Three strictly correlated electrons in a dot of 14 squares

In the continuous plane, the density ρ is constant on unit squares, listed with their lowest corners: A (0,0) 0.2, B (1,0) 0.1, C (2,0) 0.25, D (3,0) 0.2, E (0,1) 0.35, F (1,1) 0.3, G (2,1) 0.25, H (3,1) 0.1, J (1,2) 0.3, K (2,2) 0.2, L (3,2) 0.1, M (1,3) 0.15, P (2,3) 0.3, Q (3,3) 0.2. Pairs at distance d repel with w = 1/d. V is the least mean repulsion of any plan, a joint distribution of the 3 positions with density ρ.

Bounds on V are rounded outwards (lower ones down, upper ones up). Gaps come from the printed numbers.

With ∫rρ = (6.15, 5.65) and ∫r²ρ = 30.30, the mean d² of a pair is at most about (30.30 − 69.75/3) = 7.05, which would need a fixed centre of mass. As w is falling and convex in d², V ≥ 1.129.

A plan on cell centres becomes a continuous one, with the same distances, when all particles slide together across their cells. This one gives V ≤ 1.300:
probability | cells | d² | repulsion, rounded
0.05 | AGJ | 5, 5, 2 | 0.4472 + 0.4472 + 0.7071 = 1.6015
0.05 | AGM | 5, 10, 5 | 0.4472 + 0.3162 + 0.4472 = 1.2106
0.1 | AJL | 5, 13, 4 | 0.4472 + 0.2774 + 0.5000 = 1.2246
0.1 | BJQ | 4, 13, 5 | 0.5000 + 0.2774 + 0.4472 = 1.2246
0.2 | CEK | 5, 4, 5 | 0.4472 + 0.5000 + 0.4472 = 1.3944
0.05 | CJQ | 5, 10, 5 | 0.4472 + 0.3162 + 0.4472 = 1.2106
0.2 | DFP | 5, 10, 5 | 0.4472 + 0.3162 + 0.4472 = 1.2106
0.1 | EGP | 4, 8, 4 | 0.5000 + 0.3536 + 0.5000 = 1.3536
0.05 | EGQ | 4, 13, 5 | 0.5000 + 0.2774 + 0.4472 = 1.2246
0.1 | FHM | 4, 4, 8 | 0.5000 + 0.5000 + 0.3536 = 1.3536

For a lower bound, take any plan and round each coordinate up or down at random, independently and without bias, to a mesh of spacing h. That adds a variance of h²/6 on average, so if w″ ≤ κ the repulsion rises by at most κh²/6 for each pair and axis, or κh² in all. Lowering 1/d to (3c² − d²)/(2c³) for d < c makes κ = 2/c³. Whatever the plan, each cell's weight goes equally to its corners, giving node occupations m. So for any potential u on the nodes, the rounded plan costs at least the mesh bound, Σmu + min(repulsion − Σu), minimized over all their configurations. For h = 1 and c = 2.5, with an optimal u rounded:
y = 0, x = 0, 1, 2, 3, 4: m = 0.05, 0.075, 0.0875, 0.1125, 0.05; u = 0, 0.125, 0.184, 0.125, 0
y = 1, x = 0, 1, 2, 3, 4: m = 0.1375, 0.2375, 0.225, 0.2, 0.075; u = 0.125, 0.303, 0.382, 0.303, 0.125
y = 2, x = 0, 1, 2, 3, 4: m = 0.0875, 0.2375, 0.2625, 0.1625, 0.05; u = 0.174, 0.374, 0.49, 0.382, 0.182
y = 3, x = 1, 2, 3, 4: m = 0.1125, 0.2375, 0.2, 0.075; u = 0.293, 0.372, 0.3, 0.123
y = 4, x = 1, 2, 3, 4: m = 0.0375, 0.1125, 0.125, 0.05; u = 0.115, 0.172, 0.123, 0
Rounded down, Σmu is 0.8180 and the minimum is 0.3264, with particles at (1, 1), (3, 1) and (2, 4).

Finer meshes, with upper bounds from sliding plans across cells of side h (the best of which stands for V in gap/V), give
h | nodes | c | mesh bound | κh², rounded up | V ≥ | V ≤ | gap/V | time
1 | 23 | 2.5 | 1.144 | 0.128 | 1.016 | 1.300 | 23% | 0.03 s
1/2 | 73 | 2.2 | 1.199 | 0.047 | 1.152 | 1.258 | 8.5% | 0.1 s
1/3 | 151 | 2.2 | 1.205 | 0.021 | 1.184 | 1.249 | 5.2% | 0.6 s
1/4 | 257 | 2.1 | 1.216 | 0.014 | 1.202 | 1.246 | 3.5% | 3 s
1/6 | 553 | 2 | 1.2258 | 0.0070 | 1.2188 | 1.2431 | 2.0% | 26 s

Averages over the finest plan (uncertified):
one electron in | the others' centre | nearest neighbour
A, around (0.5, 0.5) | (2.5, 2.4) | 2.3
B, around (1.5, 0.5) | (2.3, 2.7) | 2.1
C, around (2.5, 0.5) | (2.0, 2.5) | 2.1
D, around (3.5, 0.5) | (1.6, 2.2) | 2.4
E, around (0.5, 1.5) | (2.6, 2.0) | 2.1
F, around (1.5, 1.5) | (2.6, 2.1) | 2.1
G, around (2.5, 1.5) | (1.4, 2.4) | 2.1
H, around (3.5, 1.5) | (1.3, 1.8) | 2.2
J, around (1.5, 2.5) | (2.4, 1.5) | 2.0
K, around (2.5, 2.5) | (1.7, 1.2) | 2.0
L, around (3.5, 2.5) | (1.5, 1.7) | 2.2
M, around (1.5, 3.5) | (2.3, 1.4) | 2.2
P, around (2.5, 3.5) | (1.8, 1.2) | 2.2
Q, around (3.5, 3.5) | (1.5, 1.3) | 2.4